Delsarte–Yudin and Cohn–Woo three-point bounds for 18 particles on the sphere S¹⁰ with the Yukawa repulsion exp(−3r)/r

N = 18 classical particles lie on the unit sphere in ℝ¹¹, and r is the chord between two. The energy E sums exp(−3r)/r over all 153 pairs, and E₀ is its minimum.

Bounds are rounded outwards (lower ones down, upper ones up). The percentages that pairs and triples leave or close come from the printed bounds.

Write exp(−3r)/r as f(t), with t = x·y = 1 − r²/2. The zonal polynomials of S¹⁰ are P₁ = t, P₂ = (11t² − 1)/10, P₃ = (13t³ − 3t)/10, P₄ = (65t⁴ − 26t² + 1)/40, … By the addition theorem, each structure factor S_k = 1 + (1/9) Σ_pairs P_k(t) is a sum of squares. For h = Σ c_k P_k,
E = 162 c₀ − 9 h(1) + Σ_pairs (f − h) + 9 Σ_(k≥1) c_k S_k,
so E₀ ≥ 162 c₀ − 9 h(1) if h ≤ f and c₁, c₂, … ≥ 0.

Where should h touch f? The uniform moments are ⟨t^j⟩ = 0, 1/11, 0, … If S₁ to S_m vanished, a particle's 17 partners would have Σ t^j = 18⟨t^j⟩ − 1 = −1, 7/11, −1, … up to j = m. Rule m, the Gauss or Radau quadrature for these sums, puts w partners at each root t of a polynomial. As f's derivatives are nonnegative, its Hermite interpolant there is an h ≤ f. Each has c_k ≥ 0, and proves E₀ ≥ 9 Σ w f. The last column is the rule's own 1 + Σ w P_(m+1)(t), which no real configuration can make negative. All entries are calculated from the unrounded t and w.
m | polynomial | t (w) | f(t) | lower bound | S_(m+1)
1 | 17t + 1 | −1/17 (17) | 0.008732 | 1.335 | −0.64
2 | (t + 1)(44t + 1) | −1 (0.63), −0.023 (16.37) | 0.001239, 0.009577 | 1.4181 | 0.48
At m = 3, 33t² + 55t + 2 has a root outside (−1, 1). Rule 2 has S₄ = 2.0, S₅ = 0.33, S₆ = 1.5, S₇ = 0.40, S₈ = 1.7, and nothing negative up to k = 14, so by duality those degrees add nothing.

For an explicit h of degree 2, round the nodes to −1, 0, 0 (doubled where h is tangent). Calculated unrounded and shown to 6 decimals, f's divided differences are
order 0: 0.001239, 0.010161, 0.010161
order 1: 0.008921, 0.026635
order 2: 0.017713
h = 0.001239 + 0.008921(t + 1) + 0.017713(t + 1)t
= 0.010161 + 0.026635t + 0.017713t²
= 0.011771 + 0.026635 P₁ + 0.016103 P₂.
Here f − h = (t + 1)t² f⁽³⁾(ξ)/6 ≥ 0, h(1) = 0.054509 and E₀ ≥ 1.416.

Could real particles follow rule 2? Call its shells A, B. The polynomials ℓ_a = Σ ℓ_ak P_k that are 1 on shell a and 0 on the others are −0.0233 − 1.0233 P₁, 1.0233 + 1.0233 P₁. Sums of their products would be uniform averages, so a pair in shell c, at t, would carry 18 Σ ℓ_ak ℓ_bk P_k(t)/n_k − ℓ_a(1)δ_bc − ℓ_b(1)δ_ac triangles with the other sides a and b, where n_k = 1, 11 counts harmonics. The table uses the unrounded t and ℓ.
ab on c | Gram determinant | count
AA on A | −4 | 0.389
AB on A | −1.046 | −0.761
BB on A | −0.002 | 17.134
AA on B | −1.046 | −0.029
AB on B | −0.002 | 0.657
BB on B | 0.998 | 14.715
The count is negative for AB on A and AA on B. The count is positive, although a negative determinant forbids the triangle, for AA on A, BB on A and AB on B.

For three distinct particles x, y, z let u = x·y, v = x·z, p = y·z − uv and q = (1 − u²)(1 − v²). The zonal polynomials of the azimuths about x become Q₀ = 1, Q₁ = p, Q₂ = (10p² − q)/9, Q₃ = (4p³ − pq)/3, Q₄ = (56p⁴ − 24p²q + q²)/33, Q₅ = (224p⁵ − 140p³q + 15pq²)/99, … Averaged over triples, M_k[i, j] = 16⟨u^i v^j Q_k⟩ + ⟨u^(i+j) (1 − u²)^k⟩ is positive semidefinite, by the same addition theorem, and the Gram determinant requires q ≥ p². A semidefinite program adds this up to total degree D, and interval arithmetic verifies its bound.
D | moments | nearest shells t (w) with w > 0.06, uncertified | lower bound | seconds
4 | 10 | −1 (0.6), −0.19 (0.6), −0.02 (15.8) | 1.4226 | 0.1
6 | 22 | −0.94 (0.7), −0.06 (5.6), 0.0003 (10.6) | 1.4276 | 0.3
8 | 40 | −1 (0.1), −0.93 (0.6), −0.41 (0.3), −0.01 (16) | 1.43342 | 0.5
10 | 66 | −1 (0.1), −0.95 (0.6), −0.11 (3.8), 0.01 (12.5) | 1.43468 | 2.4
12 | 101 | −0.97 (0.6), −0.14 (2.5), −0.0006 (13.7), 0.09 (0.2) | 1.43471 | 1.5
14 | 146 | −0.97 (0.6), −0.14 (2.6), −0.0004 (13.4), 0.05 (0.4) | 1.43473 | 8.0

The best of 1000 numerical descents has, numerically, 2 kinds of site (12 + 6). Its pairs lie at t = −1 (×6), −1/5 (×15), 0 (×132), where f = 0.001239, 0.006187, 0.01016. Its verified energy gives 1.43473 ≤ E₀ ≤ 1.44148. Random positions average 2.510, so the correlation energy (the amount that the upper bound saves) is 1.069. Pairs alone leave 2.2% of the correlation energy. Triples close 19.2% of that at D = 4, 40.6% at D = 6, 65.5% at D = 8, 70.9% at D = 10, 71.0% at D = 12 and 71.1% at D = 14, leaving 0.63%.

At D = 8 the gain over pairs (uncertified) falls to 16% without M₁ and 18% without M₂. It stays above 95% without any one of q ≥ p², M₀, M₃ and M₄. At D = 14, S₁ to S₄ are 0.0049, 0.043, 0.51, 1.9 in the relaxed optimum and 0, 0.11, 0.42, 2.0 in the trial. On the trial, the certificate's slack comes from M₂ (99%) and smaller terms (1%). No pair's slack can exceed the gap, so interval bounds on it show that a ground state has every r ≥ 0.51.